When does a Dirac level dive? Critical couplings of the softened Coulomb field 1/√(r² + 0.09)

In the continuum in three dimensions (ħ = c = 1, unit mass), the radial Dirac equations are G′ + κG/r = (1 + E − V)F and F′ − κF/r = (1 − E + V)G. Here V = −ζf, with f = 1/√(r² + 0.09). For κ = −1, 1 and −2, bound the ζ at which the lowest level reaches the lower continuum, E = −1. Errors are relative to that ζ.

Bounds are rounded outwards (lower ones down, upper ones up). Errors come from the printed numbers.

At E = −1, eliminating F leaves the form ∫[(G′ + κG/r)²/(ζf) + (2 − ζf)G²] dr, which is positive until the level dives. Completing the square with any y(r) gives ζ ≥ inf L, where L = (2 + y′ − 2κy/r)/((1 + y²)f). Setting the form to zero for a trial G, with averages in G², gives ζ ≤ (1 + √(1 + PK))/P, with P = ⟨f⟩ and K = ⟨(G′/G + κ/r)²/f⟩. From a simple start, and with coefficients from convex optimization, each step adds the term that does best and can be rounded and proved in interval arithmetic, with near ties going to the shorter formula. A few of the others, picked by rank, are compared with it, using unrounded and uncertified optima. The tables give L at a few radii, the lower bound's error, and the time to round and prove it. Errors are measured from the middle of a validated node count's interval.

Take κ = −1.
1. With y = 0.7, L = (2 + 1.4/r)/(1.49f) ≥ 1.84, tightest at r ≈ 0.40.
2. Adding 1/(1 + r) removes 96% of the error. That gain would be 98% as large with r e^(−0.5r) and 62% with r e^(−5r). With y = 2.18 − 2.18/(1 + r), y′ + 2y/r = 4.36/r − 2.18(2 + r)/(r(1 + r)²) and L ≥ 2.242, tightest at r ≈ 0.51.
3. Adding e^(−20r) removes 68% of the error. That gain would be 96% as large with 1/(0.02 + r) and 71% with ln(1 + r). With y = 2.214 − 2.242/(1 + r) + 0.05e^(−20r), y′ + 2y/r = 4.428/r − 2.242(2 + r)/(r(1 + r)²) + (0.1/r − 1)e^(−20r) and L ≥ 2.2541, tightest at r ≈ 0.25 and 0.80.
4. Adding √r removes 35% of the error. That gain would be 59% as large with r/(1 + r²) and under 1% with e^(−5r). With y = 1.6 − 1.697/(1 + r) + 0.1e^(−20r) + 0.3584√r, y′ + 2y/r = 3.2/r − 1.697(2 + r)/(r(1 + r)²) + (0.2/r − 2)e^(−20r) + 0.896/√r and L ≥ 2.2561, tightest at r ≈ 0.29 and 0.99.
A node count gives 2.25978 < ζ < 2.25979.
step | L(0.08) | L(0.24) | L(0.47) | L(0.87) | L(2) | error | time
1 | 4.06 | 2.02 | 1.86 | 2.23 | 3.66 | 19% | 10 ms
2 | 2.392 | 2.261 | 2.242 | 2.248 | 2.401 | 0.79% | 90 ms
3 | 2.2557 | 2.2541 | 2.2571 | 2.2548 | 2.385 | 0.25% | 0.2 s
4 | 2.2594 | 2.2569 | 2.2593 | 2.2568 | 2.3107 | 0.16% | 0.3 s
G = r e^(−2.5r) has P ≈ 1.71522 and K = ⟨2.5²/f⟩ ≈ 4.30432, so ζ ≤ 2.272 (0.54%).

Take κ = 1.
1. With y = −0.7, L = (2 + 1.4/r)/(1.49f) ≥ 1.84, tightest at r ≈ 0.40.
2. Adding 1/√r removes 94% of the error. That gain would be 95% as large with 1/(0.2 + r). With y = 1.25 − 1.22/√r, y′ − 2y/r = −2.5/r + 3.05/r^(3/2) and L ≥ 2.645, tightest at r ≈ 0.26 and 0.84.
3. Adding r/√(0.25 + r²) removes 75% of the error. That gain would be 84% as large with r/(1 + r²). With y = 2.9 − 1.8126/√r − 1.15r/√(0.25 + r²), y′ − 2y/r = −5.8/r + 4.5315/r^(3/2) + 2.3(1 + 8r²)/(1 + 4r²)^(3/2) and L ≥ 2.686, tightest at r ≈ 0.17 and 0.57.
A node count gives 2.69982 < ζ < 2.69983.
step | L(0.08) | L(0.23) | L(0.45) | L(0.84) | L(2) | error | time
1 | 4.06 | 2.05 | 1.86 | 2.19 | 3.66 | 32% | 7 ms
2 | 3.156 | 2.655 | 2.676 | 2.646 | 3.215 | 2.0% | 80 ms
3 | 2.806 | 2.695 | 2.690 | 2.688 | 2.882 | 0.51% | 0.2 s
G = r² e^(−3.5r) has P ≈ 1.44756 and K = ⟨(3/r − 3.5)²/f⟩ ≈ 5.27410, so ζ ≤ 2.721 (0.78%). G = r^(7/2) e^(−9.5√r) has P ≈ 1.42139 and K = ⟨(4.5/r − 4.75/√r)²/f⟩ ≈ 4.97734, so ζ ≤ 2.7028 (0.11%).

Take κ = −2.
1. With y = 0.8, L = (2 + 3.2/r)/(1.64f) ≥ 2.98, tightest at r ≈ 0.53.
2. Adding 1/(1 + r) removes 98% of the error. That gain would be 96% as large with r e^(−0.5r). With y = 2.105 − 2.105/(1 + r), y′ + 4y/r = 8.42/r − 2.105(4 + 3r)/(r(1 + r)²) and L ≥ 3.3359, tightest at r ≈ 0.34 and 0.97.
3. Adding r e^(−10r) removes 39% of the error. That gain would be 72% as large with r/(0.01 + r²). With y = 2.08 − 2.0683/(1 + r) − 0.54r e^(−10r), y′ + 4y/r = 8.32/r − 2.0683(4 + 3r)/(r(1 + r)²) + 2.7(2r − 1)e^(−10r) and L ≥ 3.3388, tightest at r ≈ 0.33 and 0.80.
A node count gives 3.34333 < ζ < 3.34334.
step | L(0.2) | L(0.34) | L(0.58) | L(0.98) | L(2) | error | time
1 | 3.96 | 3.16 | 2.99 | 3.29 | 4.44 | 11% | 10 ms
2 | 3.3640 | 3.3360 | 3.3414 | 3.3366 | 3.4330 | 0.22% | 0.1 s
3 | 3.3399 | 3.3388 | 3.3397 | 3.3407 | 3.454 | 0.14% | 0.2 s
G = r² e^(−3.7r) has P ≈ 1.50714 and K = ⟨3.7²/f⟩ ≈ 10.2647, so ζ ≤ 3.357 (0.41%). G = r^(7/2) e^(−9.8√r) has P ≈ 1.48681 and K = ⟨(1.5/r − 4.9/√r)²/f⟩ ≈ 9.94517, so ζ ≤ 3.3450 (0.050%).

The local and trial bounds alone prove that κ = −1 dives before κ = 1, and prove that κ = 1 dives before κ = −2.